Temple and Schur bounds for Mn₄ as a square with coupled diagonals

All 4 sites are Mn³⁺ (s = 2). H = Σ J Sᵢ·Sⱼ over 6 bonds (model values, cm⁻¹):
J = 12 on 1–3, 2–4
J = 6 on 1–2, 1–4, 3–4
J = 5 on 2–3
Bound E(S), the lowest energy of total spin S, and find the ground state's spin.

Bounds are rounded outwards (lower ones down, upper ones up), and the terms of Schur's sum are rounded up. Errors and differences come from the printed numbers.

With S(…) summing spins, H is H₀ = 12 S₁·S₃ + 12 S₂·S₄ + 6 S(1,3)·S(2,4) plus V = −S₂·S₃. If S(1,3) and S(2,4) have spins a and b, H₀ has Kambe's levels ε = 3 a(a+1) + 3 b(b+1) + 3 S(S+1) − 144. Also −S₂·S₃ ≥ −2×2 = −4.

By Weyl, a sector's nth level is at least its nth ε − 4; ρ is this bound for n = 2. Its first Kambe state has ⟨H⟩ = η ≥ E, where each bond of V adds J × projection factors × the dot product of the groups it joins. V's squared elements w to other states follow from 6j symbols, and only nonzero ones are listed. Temple gives E ≥ η − Σw/(ρ − η) if η < ρ. The Schur complement gives E ≥ L if L < ρ and Σ w/(ε − 4 − L) ≤ η − L.

S = 0, 5 multiplets: (a, b) = (0, 0) at ε = −144, (1, 1) at −132, (2, 2) at −108, (3, 3) at −72, …
  η = −144 + 0 = −144, and ρ = −136.
  To (1, 1) at −132: w = 12
  Temple: E ≥ −144 − 12/8 ≥ −145.500.
  Schur: L = −145.292 works, as 12/9.292 ≤ 1.2915 ≤ 1.292.

S = 1, 12 multiplets: (a, b) = (0, 1) at ε = −132, (1, 0) at −132, (1, 1) at −126, (1, 2) at −114, …
  η = −132 + 0 = −132. The lowest ε is degenerate, so Weyl's E ≥ −136 stands.

Diagonalization certifies −144.90797 ≤ E(0) ≤ −144.90796. Errors from that upper end, relative to η − E ≈ −144 + 144.90796 = 0.90796, with Schur and Ritz keeping the lowest Kambe states exactly:
  Weyl: ≥ −148 (341%)
  Temple: ≥ −145.500 (65%)
  1 state: ≥ −145.292 (42%), ≤ −144 (100%)
  2 states: ≥ −144.9101 (0.24%), ≤ −144.895 (1.4%)
  3 states: ≥ −144.90797 (<0.01%), ≤ −144.90795 (<0.01%)
Second-order perturbation theory, −144 − 12/12 ≈ −145.000, is too low by 10% of η − E.

For other spins Weyl gives E(2) ≥ −118 from (1, 1), E(3) ≥ −88 from (1, 2), E(4) ≥ −52 from (2, 2), and no less for the rest. So S = 0 is lowest, by between −136 + 144.90796 = 8.90796 and −132 + 144.90797 = 12.90797 cm⁻¹.